A two-dimensional donor with Rashba coupling

In effective atomic units, H = ½p² + ½(σ_xp_y − σ_yp_x) − 1/r, with Pauli matrices σ. Enclose E, the lowest level with J_z = L_z + σ_z/2 = 5/2, in the 2D continuum.

Bounds are rounded outwards (lower ones down, upper ones up), and each ε up to which W ≥ 0 is proved is rounded down. Gaps and percentages come from the printed numbers.

Without the attraction, H₀ has the lowest band ½p² − √((½p_y)² + (½p_x)²). Its minimum is at |p| = 0.5, where the energy is E₀ = −0.5²/2 = −0.125.

Absorbing the coupling into a matrix gauge field costs at most (0.25 + 0.25)/2, so the diamagnetic inequality gives E ≥ −2 − 0.25 = −2.25. Giving 0.22p² to the attraction puts its lowest level in this sector, n = 5/2, at −0.08/0.44. Then the band of H₀ − 0.22p² starts at −0.5²/1.12 = −25/112. Together, E ≥ −0.4051. From above, the trial function r² e^(−λr) with n, m, spin = 5/2, 2, ↑ has ⟨H⟩ = 0.5λ² − 0.4λ, and λ = 0.4 gives E ≤ −0.08.

To prove E ≥ ε, show that H − ε has no negative eigenvalue. For a share t of the kinetic energy, write H − ε = [t(p² + λ²)/2 − 1/r] + W. The bracket is diagonal in the Sturmians, which are Coulomb functions with the common exponent λ and ⟨1/r⟩ = 1. Its entries are tλn − 1, with n = radial nodes + |m| + ½, so only the first few are negative. If W ≥ 0, then W ≥ WP(PWP)⁻¹PW for any projector P (Aronszajn), and with P on a few Sturmians that leaves a finite matrix. For one function φ, with w = ⟨s, Wφ⟩ on each Sturmian s, the determinant changes sign, so that one negative eigenvalue is lifted, if ⟨φ, Wφ⟩ + Σw²/(tλn − 1) < 0. Sturmians left out of a table have w = 0.

Take t = 0.43, λ = 0.8 and ε = −0.357. Then the band of H₀ − 0.215p² starts at −0.5²/1.14 = −25/114. That is at least ε + tλ²/2 = −0.2194, so W ≥ 0. For the single Sturmian φ with n, m, spin = 5/2, 2, ↑,
  Wφ = [1.14/r + 0.037 + ½(σ_xp_y − σ_yp_x)]φ.
The table has each operator's element between s and φ at λ = 1. By scaling, w is their sum with the weights 0.037/0.8 = 0.04625 and 0.5, plus 1.14 for s = φ.
s (n, m, spin) | overlap | σ_xp_y − σ_yp_x | w | tλn − 1 | w²/(tλn − 1)
5/2, 2, ↑ | 5/2 | 0 | 1.256 | −0.14 | −11.27
7/2, 2, ↑ | −√5/2 | 0 | −0.05171 | 0.204 | 0.01311
7/2, 3, ↓ | 0 | √30/2 | 1.369 | 0.204 | 9.187
The last column and ⟨φ, Wφ⟩ = 1.256 add up to −0.81 < 0. That lifts the bracket's only negative entry, so E ≥ −0.357.

A mixture φ = Σ c·s does better, at t = 0.4, λ = 0.8 and ε = −0.338. Then the band of H₀ − 0.2p² starts at −0.5²/1.2 = −5/24. That covers ε + tλ²/2 = −0.21. With ⟨X⟩ for ⟨s, Xφ⟩ at λ = 0.8,
  w = ⟨s, Wφ⟩ = 0.48·n·c + 0.018⟨1⟩ + 0.5⟨σ_xp_y − σ_yp_x⟩.
s (n, m, spin) | c | ⟨1⟩ | ⟨σ_xp_y − σ_yp_x⟩ | w | tλn − 1 | w²/(tλn − 1)
5/2, 2, ↑ | 15 | 46.875 | −30.125 | 3.781 | −0.2 | −71.48
7/2, 2, ↑ | 0 | −18.80 | 0 | −0.3384 | 0.12 | 0.9543
7/2, 3, ↓ | −11 | −48.125 | 41.786 | 1.547 | 0.12 | 19.94
9/2, 2, ↑ | −1 | −5.625 | 7.778 | 1.628 | 0.44 | 6.024
9/2, 3, ↓ | 0 | 18.19 | 0 | 0.3274 | 0.44 | 0.24
11/2, 2, ↑ | 0 | 2.864 | 0 | 0.05155 | 0.76 | 0.0035
11/2, 3, ↓ | 0 | 0 | −3.742 | −1.871 | 0.76 | 4.606
Here Σ cw = 38.07 and the last column sums to −39.71. Their total is negative, so E ≥ −0.338.

Now P takes all Sturmians with n ≤ N. The upper bound is Rayleigh–Ritz's in the same shells, with its own λ, and both are checked in interval arithmetic.
N | functions | λ | t | lower | upper | gap/binding | seconds, given λ
5/2 | 1 | 0.85 | 0.402 | −0.357 | −0.08 | 1.3 | 0.009
7/2 | 3 | 0.85 | 0.383 | −0.3412 | −0.3274 | 0.066 | 0.009
9/2 | 5 | 0.8 | 0.4 | −0.3366 | −0.3330 | 0.017 | 0.007
13/2 | 9 | 0.8 | 0.398 | −0.335513 | −0.33537 | 6.8e-4 | 0.009
17/2 | 13 | 0.8 | 0.398 | −0.33547676 | −0.3354731 | 1.7e-5 | 0.009
23/2 | 19 | 0.8 | 0.39 | −0.335475811 | −0.335475799 | 5.7e-8 | 0.008
The binding energy obeys 0.210475799 ≤ E₀ − E ≤ 0.210475811, and relative gaps use its lower end. The earlier lower bounds fall short of the best upper one by 910% (diamagnetic inequality), 33% (shared kinetic energy), 10% (one-function projection) and 1.2% (mixture).

Perturbation theory from −2/25 adds −0.75 (|m| = 3) at second order. Its total, −0.830, is below the best lower bound by 235% of the binding energy.

At N = 17/2 and λ = 0.8, a small t leaves more Sturmians with tλn < 1, and a large t makes W ≥ 0 fail sooner:
t | 1/(tλ) | W ≥ 0 is proved up to ε = | lower
0.04 | 31.3 | −0.1431 | none found
0.1 | 12.5 | −0.1709 | none found
0.2 | 6.25 | −0.2203 | −0.335493
0.398 | 3.14 | −0.3351 | −0.33547676
0.69 | 1.81 | −0.6241 | −0.625

The best Ritz function's moments (uncertified), with the first trial's in brackets, are ⟨1/r⟩ ≈ 0.281 (0.160), ⟨r⟩ ≈ 4.08 (7.50), ⟨σ_xp_y − σ_yp_x⟩ ≈ −0.780 (0) and ⟨σ_z⟩ ≈ 0.112 (1.00). The weights of abs(m) = 2 and 3 are 0.5560 and 0.4440.

Other levels, bounded the same way:
sector | level | lower | upper | level − E ≥ | ≤
J_z = 1/2 | 1 | −2.23991 | −2.23990 | −1.90444 | −1.90442
J_z = 3/2 | 1 | −0.50927 | −0.50923 | −0.17380 | −0.17375

The sector's lowest level of H + g(σ_xp_y − σ_yp_x) is concave in g, and its slope is the mean ⟨σ_xp_y − σ_yp_x⟩. So the chords between lower bounds at ±g and E ≤ −0.335475799 enclose that mean.
g | lower at g | lower at −g | mean ≥ | ≤
0.1 | −0.418240715 | −0.262281179 | −0.828 | −0.731
0.01 | −0.343321834 | −0.327725460 | −0.7847 | −0.7750
0.002 | −0.337037362 | −0.333918087 | −0.7808 | −0.7788